Magnetization steps of spins 1 on a 9-site fragment of the face-centred cubic lattice

All 9 sites have spin s = 1. H = Σ J Sᵢ·Sⱼ over 15 bonds:
J = 1 on 1–2, 1–3, 1–5, 1–6, 1–7, 2–4, 2–5, 2–7, 3–6, 3–7, 3–8, 5–7, 5–9, 6–7, 6–8
Bound the lowest energy E(S) of each total spin. With M the total Sᶻ, which M are provably the ground state's in H − hM?

Bounds on E(S) are rounded outwards (lower ones down, upper ones up), and the largest ε is rounded up. Gaps, steps and percentages come from the printed numbers.

The polarized state has E(9) = 15×1 = 15. A magnon Σ uᵢS⁻ᵢ lowers this by ε if εuᵢ = Σⱼ J sⱼ(uᵢ − uⱼ). Here Σⱼ J sⱼ is 5 on {1,7}, 4 on {2,3,5,6}, 1 on {4,9} and 2 on {8}, which leads to ε(ε − 2)(ε − 5)(ε − 6)(ε² − 6ε + 4)(ε³ − 11ε² + 32ε − 18) = 0. The largest ε is the top root of ε³ − 11ε² + 32ε − 18, just under 6.508. With each spin split into 2s spins 1/2, magnons are bosons whose hard cores and SᶻSᶻ repulsion (J > 0) only raise the energy, so E(9 − k) ≥ 15 − 6.508k, and ε is the saturation field.

For S = 2, split H − 2M into solvable pieces, whose minima add up to a lower bound. S(A) sums the spins on the sites A, and a ⊗ b → c gives the sizes of two spins and of their sum. M′ is a piece's own M:
  −S₁·S₇ is least at 1 ⊗ 1 → 2: −1
  S₂·S₄ − M′ is least at 1 ⊗ 1 → 0: −2 − 1×0 = −2; likewise S₅·S₉
  S₃·S₈ − M′ is least at 1 ⊗ 1 → 0: −2 − 1×0 = −2; likewise S₆·S₈
  0.5 S(1,2,5,7)² − M′ is least at spin 0: 0.5×0 − 1×0 = 0
  0.5 S(1,3,6,7)² − M′ is least at spin 0: 0.5×0 − 1×0 = 0
Bonds in several pieces get their full J: 2×1 − 1 = 1 on 1–7 (and bonds equivalent by symmetry). The pieces' fields total 2×1 = 2 on 1, 2, 3, 5, 6, 7, 8; 1 on 4, 9. The field missing on single spins costs at most 2×1×1 = 2. Subtract the squares' s(s+1) terms, 8. The sum is −1 − 2×2 − 2×2 − 2 − 8 = −19, so at M = S, E(S) ≥ −19 + 2S.

A moment bound minimizes ⟨H⟩ requiring only ⟨O†O⟩ ≥ 0 for spin polynomials O of a given degree (at degree 3, scalars and vectors on connected sites), and that S² acts as S(S+1) in the moments used. From degree 2 it also uses two facts about a sector's lowest state: ⟨[H, Sᵢ·Sⱼ×Sₖ]⟩ = 0, and ⟨[O, [H, O]]⟩ ≥ 0 for O = Σ c Sᵢ·Sⱼ. At S = 2 the sizes are 15 (<0.1 s), 198 (0.2 s) and 604 (0.5 s) moments. Certified bounds on E(S), with the pieces retuned for each S:
S | multiplets | magnons ≥ | pieces ≥ | degree 1 ≥ | degree 2 ≥ | degree 3 ≥ | trial ≤
8 | 8 | 8.492 | 8.000 | −0.030 | 8.463 | 8.492 | 8.493
7 | 36 | 1.984 | 1.857 | −4.610 | 2.926 | 2.988 | 2.991
6 | 111 | −4.524 | −3.000 | −8.379 | −1.625 | −1.521 | −1.511
5 | 258 | −11.032 | −7.000 | −11.442 | −5.238 | −5.078 | −5.048
4 | 468 | −17.540 | −11.000 | −13.885 | −8.040 | −7.847 | −7.764
3 | 672 | −24.048 | −13.000 | −15.772 | −10.197 | −10.010 | −9.902
2 | 750 | −30.556 | −15.000 | −17.137 | −11.761 | −11.603 | −11.522
1 | 603 | −37.064 | −16.000 | −18.001 | −12.731 | −12.649 | −12.634
0 | 232 | −43.572 | −16.000 | −17.091 | −12.310 | −12.221 | −12.210

Relative to the spectrum's width, about 15 + 12.634 = 27.634, the worst gaps to the trial energies are 113% for magnons (at S = 0), 14% for pieces (at S = 0), 31% for degree 1 (at S = 8), 1.1% for degree 2 (at S = 3) and 0.39% for degree 3 (at S = 3).

M = S is lowest wherever its trial energy − hS is below the lower bound − hS′ of every other spin S′. That proves these steps below saturation:
  M = 1 between h = 0 and −11.603 + 12.634 = 1.031
  M = 2 between h = −11.522 + 12.649 = 1.127 and −10.01 + 11.522 = 1.512
  M = 3 between h = −9.902 + 11.603 = 1.701 and −7.847 + 9.902 = 2.055
  M = 4 between h = −7.764 + 10.01 = 2.246 and −5.078 + 7.764 = 2.686
  M = 5 between h = −5.048 + 7.847 = 2.799 and −1.521 + 5.048 = 3.527
  M = 6 between h = −1.511 + 5.078 = 3.567 and 2.988 + 1.511 = 4.499
  M = 7 between h = 2.991 + 1.521 = 4.512 and 8.492 − 2.991 = 5.501
  M = 8 between h = 8.493 − 2.988 = 5.505 and 15 − 8.493 = 6.507
The widest of these, at 1/9 of the full M, spans 16% of the saturation field. With the upper and lower bounds swapped, the same test shows that S = 0 is never lowest at any h ≥ 0.